Stability against breakup of p p K⁻ π⁻ π⁻

Five point charges move in continuous three-dimensional space, with H = Σ pᵢ²/2mᵢ + Σᵢ<ⱼ qᵢqⱼ/rᵢⱼ and ħ = 1. Particles 1 to 5 are p, p, K⁻, π⁻, π⁻, with charges +1, +1, −1, −1, −1 and masses 8.88, 8.88, 4.672, 1.321, 1.321 in muon masses, so that energies are in muonic hartree. Only Coulomb forces act, and nothing decays. E is the bottom of the spectrum, at zero total momentum, with identical particles symmetric in space. Labels such as 13 name groups of particles. Is there a bound state, and by how much?

All bounds are rounded outwards (lower ones down, upper ones up). Percentages come from the printed numbers and, except the first trial function's, are rounded down.

By the HVZ theorem the continuum starts at the lowest breakup into two fragments. A trial energy proves binding only against lower bounds on those. A fragment with no attraction counts as 0, and a pair with attraction −g/r and ν = 1/mᵢ + 1/mⱼ has −g²/(2ν). Triples are bounded below by a verified local energy (Barta) or by their pairs, and quadruples by a splitting into triples or by H₂'s clamped-nuclei curve. Upper bounds come from Gaussians or from their own breakups. Rounded outwards:
13 (p K⁻), 23: g = 1, ν = 1/8.88 + 1/4.672, energy [−1.53068, −1.53067]
14 (p π⁻), 15, 24, 25: g = 1, ν = 1/8.88 + 1/1.321, energy [−0.57497, −0.57496]
123 (p p K⁻): [−1.62970, −1.61800], at least 5.7% below its pair 13
124 (p p π⁻), 125: [−0.62927, −0.62737], at least 9.1% below its pair 14
134 (p K⁻ π⁻), 135, 234, 235: [−1.53324, −1.53067], not shown to be below its pair 13
145 (p π⁻ π⁻), 245: [−0.60629, −0.60305], at least 4.8% below its pair 14
1234 (p p K⁻ π⁻), 1235: [−2.48992, −2.20205]
1245 (p p π⁻ π⁻): [−1.31083, −1.22561]
1345 (p K⁻ π⁻ π⁻), 2345: [−1.53329, −1.53067]

The breakups, up to symmetry, are:
fragments | their charges | energy
1234 + 5 | 0, −1 | [−2.48992, −2.20205]
145 + 23 | −1, 0 | [−2.13697, −2.13372]
134 + 25 | −1, 0 | [−2.10821, −2.10563]
123 + 45 | +1, −2 | [−1.62970, −1.61800]
1345 + 2 | −2, +1 | [−1.53329, −1.53067]
1245 + 3 | 0, −1 | [−1.31083, −1.22561]
124 + 35 | +1, −2 | [−0.62927, −0.62737]
345 + 12 | −3, +2 | 0
The lowest is 1234 + 5.

A first trial function is exp(−Σ aᵢⱼrᵢⱼ²), with a₁₃ = a₂₃ = 1.1, a₁₄ = a₁₅ = a₂₄ = a₂₅ = 0.073 and the rest zero. Its kinetic energy is (3/2)Σaν ≈ (3/2)(2 × 1.1 × 0.3267 + 4 × 0.073 × 0.8696) ≈ 1.459. Each ⟨1/r⟩ is √(8/(πΩ)), where Ω is the pair's resistance in a network of conductances aᵢⱼ: Ω₁₂ = 1.605, Ω₁₃ = Ω₂₃ = 0.8558, Ω₁₄ = Ω₁₅ = Ω₂₄ = Ω₂₅ = 7.251, Ω₃₄ = Ω₃₅ = 7.304, Ω₄₅ = 13.70. The potential energy is 1.260 − 2 × 1.725 − 4 × 0.5926 + 2 × 0.5905 + 0.4311 ≈ −2.948. The total, about −1.489, is 40% short of −2.48992.

Sums of such Gaussians, symmetrized and with every aᵢⱼ locally optimized as a random search adds terms, under a growing cap on their widths, give in ball arithmetic the upper bounds U. Margins are relative, and rounded down.
Gaussians | U | margin below −2.48992 | below −2.20205 (no proof) | seconds
1 | −1.847 | −25.9% | −16.2% | 0.04
4 | −2.125 | −14.7% | −3.50% | 0.2
12 | −2.206 | −11.5% | 0.179% | 0.7
35 | −2.23217 | −10.4% | 1.36% | 2.0
100 | −2.23791 | −10.2% | 1.62% | 6.4
300 | −2.23895 | −10.1% | 1.67% | 35

The best U is 0.037 below the fragments' own upper bound, but two upper bounds prove nothing. Binding stays unproved until 1234 + 5 can be shown to lie above −2.23895. A separate splitting of H into triples gives E ≥ −3.2842, so the binding energy is at most 1.09.

In the last trial state (⟨1/r⟩ is rounded so as to raise the energy, and ⟨r⟩ is uncertified):
pairs | qᵢqⱼ | ⟨1/r⟩ | ⟨r⟩ | ⟨r⟩ of the pair alone
12 | +1 | 1.0908 | 1.17 | –
13, 23 | −1 | 2.1513 | 0.807 | 0.490
14, 15, 24, 25 | −1 | 0.71885 | 2.36 | 1.30
34, 35 | +1 | 0.61787 | 2.46 | –
45 | +1 | 0.37374 | 3.62 | –